Seven quantum particles joined as a network of 14 bonds: bounds from springs

Seven distinguishable particles of mass 1 move in the two-dimensional continuum at zero total momentum. They are bonded along 12, 13, 15, 16, 17, 24, 27, 34, 37, 45, 46, 47, 57, 67, and H = Σpᵢ²/2mᵢ + Σ_bonds v(r), with ħ = 1. Bound the ground-state energy E for v = ln r and v = r.

Bounds are rounded outwards (lower ones down, upper ones up), and the constants in their formulas in the safe direction. Percentages come from the printed numbers.

If the kinetic energy is at least Σap², with each p conjugate to its bond, then E is at least the sum of the lowest levels e(a) of ap² + v. The naive split divides each particle's 1/2m equally among its bonds. Any springs kr²/2 on the bonds give a split that wastes nothing: if their ground state has ⟨r²⟩ = D on a bond, then a = kD²/2 and p = Σₗ⟨rₗ·r⟩pₗ/⟨r²⟩ (optimized Hall–Post). In the tables D, a and e are rounded down in turn, and sums count each bond of a row. For k = 1 the normal modes' z = ω² solve (z − 3)³(z − 5)(z − 7)² = 0, and are 3, 3, 3, 5, 7, 7, so Σω = ΣD ≈ 12.72.
bonds | naive a | D | a
12, 13, 15, 16, 24, 34, 45, 46 | 1/10 + 1/6 = 4/15 | 0.940092 | 0.441886
17, 47 | 1/10 + 1/12 = 11/60 | 0.790553 | 0.312487
27, 37, 57, 67 | 1/6 + 1/12 = 1/4 | 0.905468 | 0.409936

For v = ln r, scaling gives e(a) ≥ 0.526508 + (ln a)/2. The best springs obey k ∝ 1/D, solved by iteration (0.05 s) and rounded.
bond | naive e | e at k = 1 | tuned k | D | a | e
12 (×8) | −0.1344 | 0.1181 | 0.81 | 1.03023 | 0.42985 | 0.1043
17 (×2) | −0.3218 | −0.0551 | 1 | 0.83708 | 0.35035 | 0.0020
27 (×4) | −0.1667 | 0.0806 | 0.86 | 0.97770 | 0.41103 | 0.0819
Summing over bonds gives E ≥ −2.3856 (naive), 1.1570 (k = 1) and 1.1660 (tuned k). Parabolas α + 1.43 kr²/2 that touch v lie above it, so envelope theory gives Σα + Σω ≤ −8.3591 + 11.7134 × √1.43, and E ≤ 5.6481. A Gaussian with variances sD has ⟨H⟩ ≤ 2.9284/s + 7 ln s + 0.70773, so E ≤ 1.6076 at s = 0.418. Write it as exp(−ρ²/4s). Any function of this hyperradius ρ sees at most −0.97614∇² + 14 ln ρ − 16.087 in 12 dimensions, the operator that reproduces those terms, so E ≤ 1.5126.
Thus 1.1660 ≤ E ≤ 1.5126. Relative to ⟨T⟩ = 7, the three splits fall short by 56%, 5.1% and 5.0%, and the envelope misses by 59%. Tuning the springs closes 3% of the gap left at k = 1.

For v = r, scaling gives e(a) ≥ 1.73721 a^(1/3). The best springs obey k ∝ 1/√D, solved by iteration (0.05 s) and rounded.
bond | naive e | e at k = 1 | tuned k | D | a | e
12 (×8) | 1.118 | 1.32319 | 0.91 | 0.980023 | 0.437002 | 1.31829
17 (×2) | 0.986 | 1.17886 | 1 | 0.811920 | 0.329607 | 1.20000
27 (×4) | 1.094 | 1.29049 | 0.93 | 0.938390 | 0.409467 | 1.29000
Summing over bonds gives E ≥ 15.292 (naive), 18.10520 (k = 1) and 18.10632 (tuned k). Parabolas α + 1.15 kr²/2 that touch v lie above it, so envelope theory gives Σα + Σω ≤ 6.562 + 12.250 × √1.15, and E ≤ 19.699. A Gaussian with variances sD has ⟨H⟩ ≤ 3.0624/s + 17.041 √s, so E ≤ 18.175 at s = 0.506. Functions of its hyperradius see at most −1.0208∇² + 5.0228 ρ in 12 dimensions, so E ≤ 18.158.
Thus 18.10632 ≤ E ≤ 18.158. Relative to the best upper bound, the three splits fall short by 16%, 0.29% and 0.28%, and the envelope misses by 8.5%. Tuning the springs closes 2% of the gap left at k = 1.